Gap of a valence-bond solid of spins 2 and 3

An infinite chain repeats the sites A, B, C, of spins 2, 2, 3. H = Σhᵢ has P(4) on AB, P(3) + (1/2)P(4) + (1/3)P(5) on BC and P(3) + (1/2)P(4) + (1/3)P(5) on CA, where P(J) projects two neighbours on total spin J. Bound the bulk gap Δ.

All bounds are rounded outwards (lower ones down, upper ones up). The percentage width comes from the printed bounds, as does the percentage after “at least”, which is rounded down.

The ground state Ω has n = 1, 3, 3 spin-½ singlets on AB, BC, CA, which caps J at 3, 2, 2, and is unique by the AKLT argument. With x = Sᵢ·Sᵢ₊₁:
AB: J = 0, 1, 2, 3, 4 has x = −6, −5, −3, 0, 4, so h = (x + 6)(x + 5)(x + 3)x/2520
BC, CA: J = 1, 2, 3, 4, 5 has x = −8, −6, −3, 1, 6, so h = (x + 8)(x + 6)(34x² − 265x + 411)/22680

Upper bounds. The single mode ΣuᵢSᵢᶻΩ is orthogonal to Ω. Sᵢᶻ raises a bond's total spin J by at most 1, so the bond costs K|uᵢ − uᵢ₊₁|², with K the product of the top J's probability, the mean squared matrix element and the first penalty. Correlations are ⟨SᵢᶻSⱼᶻ⟩ = (Sᵢ+1)(Sⱼ+1)/3 times −n/(n+2) for each bond between.
bond | J: probability | squared element | K | −n/(n+2)
AB | 0: 1/10, 1: 27/100, 2: 7/20, 3: 7/25 | 3 → 4: 3/7 | 3/25 | −1/3
BC | 1: 3/5, 2: 2/5 | 2 → 3: 6/5 | 12/25 | −3/5
CA | 1: 3/5, 2: 2/5 | 2 → 3: 6/5 | 12/25 | −3/5
For uᵢ = (−1)ⁱ a cell has energy 108/25 and squared norm 334/11, so Δ ≤ 594/4175. Multiplying uᵢ by 4, 4, 1 on A, B, C changes these to 792/25 and 2524/11, so Δ ≤ 0.139. Optimizing a plane wave that alters Ω's matrix-product tensors on 1, 2, 3 sites (22, 104, 614 parameters, 2 s) gives Δ ≤ 0.139, 0.108, 0.103 at a phase per cell of π. On 2 sites, waves with Sᶻ = 0, 1, 2 give 0.108, 0.108, 0.272.

On three sites the penalized spins of the two bonds overlap by 6j symbols. The lowest sectors of h₁ + h₂ with several states in which both bonds can be penalized:
sites | total spin | bond spins | overlaps | least nonzero level
ABC | 3 | 4 × 3,4,5 | [[√385/35,√55/35,√5/70]] | 5880E⁴ − 16660E³ + 14678E² − 5141E + 627 = 0, E = 0.3286
ABC | 4 | 4 × 3,4,5 | [[√231/21,3/7,1/√84]] | 3528E⁴ − 9996E³ + 7810E² − 2123E + 165 = 0, E = 0.1301
ABC | 5 | 4 × 3,4,5 | [[√91/14,√91/14,1/√14]] | 168E³ − 476E² + 355E − 73 = 0, E = 0.3483
ABC | 6 | 4 × 4,5 | [[√70/10,√30/10]] | 60E² − 110E + 33 = 0, E = (55 − √1045)/60
BCA | 1 | 3 × 3 | [[2/5]] | 3/5
BCA | 2 | 3,4 × 3,4 | [[7/10,√21/14], [√21/14,1/14]] | (140E² − 107E + 12)(140E² − 313E + 120) = 0, E = 0.1365
BCA | 3 | 3,4,5 × 3,4,5 | [[19/60,√7/4,√77/42], [√7/4,41/140,√11/70], [√77/42,√11/70,1/210]] | (176400E² − 241430E + 62079)(176400E³ − 405370E² + 224899E − 36000) = 0, E = 0.3093
BCA | 4 | 3,4,5 × 3,4,5 | [[−7/12,√231/28,√11/6], [√231/28,87/140,3√21/70], [√11/6,3√21/70,1/30]] | (5040E² − 7922E + 2545)(5040E² − 10558E + 3101) = 0, E = 0.3533
CAB has the same least levels as ABC.
Over all sectors, listed or not, the nonzero levels are at least 0.13 on ABC and CAB; 0.1365 on BCA. As H² ≥ Σ(hᵢ + hᵢ₊₁)² − Σhᵢ², and h² is at most its largest weight times h, H² ≥ γH holds with γ, set by AB, equal to 0.13 + 0.13 − 1, which is not positive.

Lower bounds. Let εₘ be the least nonzero level of m consecutive terms with open ends. Terms more than 1 apart commute, so their products are ≥ 0, and ‖h‖ ≤ 1. Squaring the block and adding its translates, as Knabe did, then gives Δ ≥ (mεₘ − 1)/(m − 1), which no length below makes positive. More flexibly, a semidefinite program makes Σᵢⱼhᵢhⱼ/(m − |i − j|) − γΣhᵢ/m + Y⊗1 − 1⊗Y ≥ 0 on the block, where Y acts on the excited states of m − 1 terms, within each total spin. Over all translates Y cancels and only distant products are missing, so H² ≥ γH and Δ ≥ γ.
m | largest matrix | εₘ ≥ | its total spin and sites | unknowns in Y | γ | seconds
2 | 5 | 0.1300 | 4, ABC | 7 | fails (≈ −0.62) | 0.07
3 | 22 | 0.1175 | 2, ABCA | 126 | fails (≈ −0.022) | 0.3
4 | 97 | 0.1100 | 4, ABCAB | 2688 | 0.0865 | 7
5 | 433 | 0.1170 | 1, ABCABC | – | not run | 2

What mattered at m = 4. Each version of that inequality is limited by a worst block state (uncertified), whose products at distance 0, 1, … add up to about the best γ, in units of its energy. With Y = 0 it has 14, 36, 36, 14% of its energy on successive terms, whereas Y forces equal shares, on average over where the block starts.
version | % of its energy in the leading parts of h | products by distance | γ
Y = 0 | BC(3): 30, CA(3): 30, AB(4): 27, BC(4): 6, the rest: 7 | 0.935, −1.187, 0.150, 0.003 | none
no products beyond distance 1 | AB(4): 30, BC(3): 28, CA(3): 28, BC(4): 7, the rest: 7 | 0.927, −1.121 | none
full | BC(3): 31, CA(3): 31, AB(4): 28, BC(4): 5, the rest: 5 | 0.9490, −1.0055, 0.1353, 0.0077 | 0.0865

So 0.0865 ≤ Δ ≤ 0.103, a width of 16% of the upper bound. The bound from the best explicit u above is too high by at least 34%.